Boundary terms in a cluster bound for the periodic Anderson model on the sawtooth chain at n = 11/8

Spin-½ electrons move on an infinite one-dimensional lattice with sites A and B in each cell. Each site i also has a second orbital, labelled i′. Each cell's bonds, with the far end's cell offset in brackets, are of two types:
  α (base): A–A(1), with t = 1
  β (teeth): A–B, B–A(1), with t = 2
Coordination numbers are 4 for A, and 2 for B.

  H = −Σ_bonds t T_ij + Σ_sites [U₂ d_i′ + ε′ n_i′ − v T_ii′],

with T_ij = Σ_σ (c†_iσ c_jσ + h.c.), n_i = n_i↑ + n_i↓ and d_i = n_i↑ n_i↓. Here U₂ = 6, ε′ = −3 and v = 2. There are n = 11/8 electrons per site, or 11/4 per cell, and e is the ground-state energy per site.

Take the cluster A0 A1 B1, with sites numbered 1 to 3 in that order. Sites are named by position, so B1 is site B of cell 1. Which equalities between the means of equivalent operators raise its lower bound on e most, starting from equal weights?

Bounds are rounded outwards (lower ones down, upper ones up). Gaps and percentages come from the printed numbers.

Averaging a ground state over the lattice's symmetries keeps its energy and gives equivalent terms equal means. So if a cluster operator h has the same total coefficient, for each type of term, as one cell of H − μ Σ (n_i + n_i′), then 2e − 2.75μ = ⟨h⟩, which is at least the lowest level λ of h over all sectors of particle number and Sᶻ. Each bound has its own best μ, and a cluster's means refer to a mixture of the lowest states of h with the right density. The cluster has the bonds α 12, β 23. Equal weights give
  h = −(T_11′ + T_12 + T_22′) − 2 T_33′ − 4 T_23 + 3(d_1′ + d_2′) + 6 d_3′ − 1.5(n_1′ + n_2′) − 3 n_3′ − μ[0.5(n_1 + n_1′ + n_2 + n_2′) + (n_3 + n_3′)],
and e ≥ −7.1602 at μ ≈ −2.28. The largest sector has 400 states. Some of the means that should agree are (uncertified)
  n_1′ 0.797, n_2′ 0.531;
  T_11′ 0.876, T_22′ 0.818;
  n_1 0.313, n_2 0.934.

Upper bounds come from trial states. Uncorrelated sites, filled at random so as to minimize just the on-site terms, have energy about −4.6645. A Hartree–Fock state (local spins up to 0.33 per orbital, a net spin of 0.31 per site) gives e ≤ −5.9347. Matrix-product states of bond dimension 16, 40 and 100 give e ≤ −5.9936, −6.0085 and −6.0101, the last with Sᶻ = 1/2 per cell. A gap is the distance from a lower bound to −6.0101, relative to the energy −4.6645 + 6.0101 = 1.3456 gained over the uncorrelated sites.

If operators F and G are equivalent in the lattice, a multiple of F − G may be added to h, and the best one forces ⟨F⟩ = ⟨G⟩. We write S_i for the spin at i, X_ij = Σ_σ (c†_iσ c_jσ + h.c.) n_i,−σ, Y_ij = Σ_σ (c†_iσ c_jσ + h.c.)(n_i,−σ − n_j,−σ)² and S_ij = ½ c†_i σ c_j + h.c. (σ being the Pauli matrices). For the five types of operator whose means disagree most, among simple ones on up to three orbitals, imposing just the most violated relation gives
  n_2 − n_1, with mean 0.621: e ≥ −7.0191;
  n_1′ n_2 − n_1 n_2′, with mean 0.611: e ≥ −7.0666;
  n_2 T_11′ − n_1 T_22′, with mean 0.609: e ≥ −6.9595;
  n_2 T_12′ − n_1 T_1′2, with mean 0.381: e ≥ −7.1485;
  T_12′ − T_1′2, with mean 0.356: e ≥ −7.1513.
Each step below makes such trials and keeps the best, reoptimizing all coefficients. An arrow is a translation, and ~ another symmetry.
step | F | G | their sites | ⟨F⟩, ⟨G⟩ before | both after | lower bound | its rise as a share of the starting gap
1 | n_2 T_11′ | n_1 T_22′ | A1 A0 ~ A0 A1 | 0.795, 0.186 | 0.165 | −6.9595 | 17%
2 | n_2 | n_1 | A1 → A0 | 0.895, 0.196 | 0.760 | −6.8706 | 7.7%
3 | T_11′ | T_22′ | A0 → A1 | 1.122, 0.933 | 1.056 | −6.8537 | 1.5%
4 | n_1′ T_12′ | n_2′ T_1′2 | A0 A1 ~ A1 A0 | 0.472, −0.013 | 0.157 | −6.8324 | 1.9%
5 | X_2′2 | X_1′1 | A1 → A0 | 0.258, 0.025 | 0.184 | −6.8156 | 1.5%
6 | S_2·S_2′ | S_1·S_1′ | A1 → A0 | −0.110, −0.246 | −0.116 | −6.8021 | 1.2%
7 | T_12′ | T_1′2 | A0 A1 ~ A0 A1 | 0.295, 0.136 | 0.178 | −6.7971 | 0.4%
8 | n_1 n_1′ n_2 | n_1 n_2 n_2′ | A0 A1 ~ A0 A1 | 0.240, 0.177 | 0.201 | −6.7959 | 0.1%
9 | S_2′·S_11′ | S_1′·S_22′ | A1 A0 ~ A0 A1 | 0.056, −0.006 | 0.002 | −6.7932 | 0.2%
10 | X_1′2′ | X_2′1′ | A0 A1 ~ A1 A0 | 0.033, −0.008 | 0.0005 | −6.7913 | 0.2%
11 | n_1′ S_1·S_2′ | n_2′ S_1′·S_2 | A0 A1 ~ A1 A0 | 0.016, −0.004 | −0.003 | −6.7893 | 0.2%
12 | Y_11′ | Y_22′ | A0 → A1 | 0.594, 0.533 | 0.537 | −6.7889 | 0.03%

At step 2 the largest mismatch, 0.742 between n_1′ n_2 and n_1 n_2′, would have gained 0.0440, against 0.0889 for the one kept. Steps 1, 4, 5, 6, 7, 8, 9, 10, 11 and 12 bring in operators that h did not contain. Rounded to three decimals, the final certificate, at μ = −2.962, adds to h
  0.058(n_2 T_11′ − n_1 T_22′) + 1.346(n_2 − n_1) + 0.898(T_11′ − T_22′) + 0.014(n_1′ T_12′ − n_2′ T_1′2) + 0.582(X_2′2 − X_1′1) + 0.28(S_2·S_2′ − S_1·S_1′) + 0.188(T_12′ − T_1′2) + 0.07(n_1 n_1′ n_2 − n_1 n_2 n_2′) + 0.256(S_2′·S_11′ − S_1′·S_22′) + 0.186(X_1′2′ − X_2′1′) + 0.242(n_1′ S_1·S_2′ − n_2′ S_1′·S_2) + 0.021(Y_11′ − Y_22′).
With 0, 1, 2, … electrons the lowest levels are about 0.00, −2.68, −5.23, −5.431, −5.433, −5.433, −5.433, −3.99, −0.75, 2.59, 7.66, 15.56, 23.70. The proved minimum gives e ≥ [−5.4328 − 2.962 × 2.75]/2 ≥ −6.7892. A separate certificate, not shown, has less rounded coefficients, and its own minimum over all particle numbers gives −6.7889.

Optimizing the weights of H's terms imposes 4 relations and gives −6.8366. Whole families (on any orbitals, primed or not), with P_ij = c†_i↑ c†_i↓ c_j↓ c_j↑ + h.c. and R_kij = c†_k↑ c†_k↓ (c_i↓ c_j↑ + c_j↓ c_i↑) + h.c., add to that:
family | more relations | lower bound | share of that gap closed
+ n_k T_ij | 6 | −6.7986 | 4.6%
+ T_ij | 1 | −6.7987 | 4.6%
+ S_k·S_ij | 6 | −6.8047 | 3.9%
+ R_kij | 6 | −6.8057 | 3.7%
+ X_ij | 6 | −6.8068 | 3.6%
+ Y_ij | 2 | −6.8124 | 2.9%
+ n_k S_i·S_j | 6 | −6.8151 | 2.6%
+ d_k T_ij | 6 | −6.8213 | 1.9%
+ S_i·S_j | 2 | −6.8268 | 1.2%
+ n_i n_j | 2 | −6.8269 | 1.2%
+ n_i d_j | 6 | −6.8285 | 1.0%
+ n_k n_i n_j | 2 | −6.8302 | 0.8%
+ P_ij | 2 | −6.8328 | 0.5%
+ d_k S_i·S_j | 6 | −6.8333 | 0.4%
+ d_i d_j | 2 | −6.8346 | 0.2%
+ the families on up to two orbitals together | 24 | −6.7876 | 5.9%
+ the families on up to three orbitals together | 62 | −6.7845 | 6.3%
The first eight families' largest mismatches at the optimized weights are n_2 T_12′ 0.458 against n_1 T_1′2 −0.143; T_12′ 0.815 against T_1′2 −0.015; S_2·S_1′2′ 0.002 against S_1·S_1′2′ −0.175; R_11′2′ 0.409 against R_21′2′ −0.008; X_12′ 0.430 against X_21′ −0.002; Y_12′ 0.471 against Y_1′2 −0.001; n_1 S_1′·S_2′ 0.003 against n_2 S_1′·S_2′ −0.059; d_2 T_12′ 0.047 against d_1 T_1′2 −0.040.
The family d_i, with one relation, gains next to nothing alone and has no row. The last row took 2 s from a warm start, and the twelve chosen relations reach 99% of its gain over their starting point.

The gap 0.7744 of the best bound splits among the terms of H by the difference of their uncertified means:
term | coefficient per site | mean in the bound | in the best trial state | part of the gap
d_i′ on A | 3 | 0.017 | 0.023 | 0.018
n_i′ on A | −1.5 | 0.568 | 0.758 | −0.285
T_ii′ on A | −1 | 0.992 | 0.993 | −0.001
d_i′ on B | 3 | 0.019 | 0.023 | 0.012
n_i′ on B | −1.5 | 0.681 | 0.771 | −0.135
T_ii′ on B | −1 | 0.983 | 1.011 | −0.028
T_ij on α bonds | −0.5 | 0.668 | 0.498 | 0.085
T_ij on β bonds | −2 | 1.355 | 0.801 | 1.108

Result: −6.7845 ≤ e ≤ −6.0101, a gap of 58%. The lower bound comes from adding the families on up to three orbitals together, by a separate certificate that is not shown. The best mean-field energy found, −5.9347, is too high by 0.0754 to 0.8498.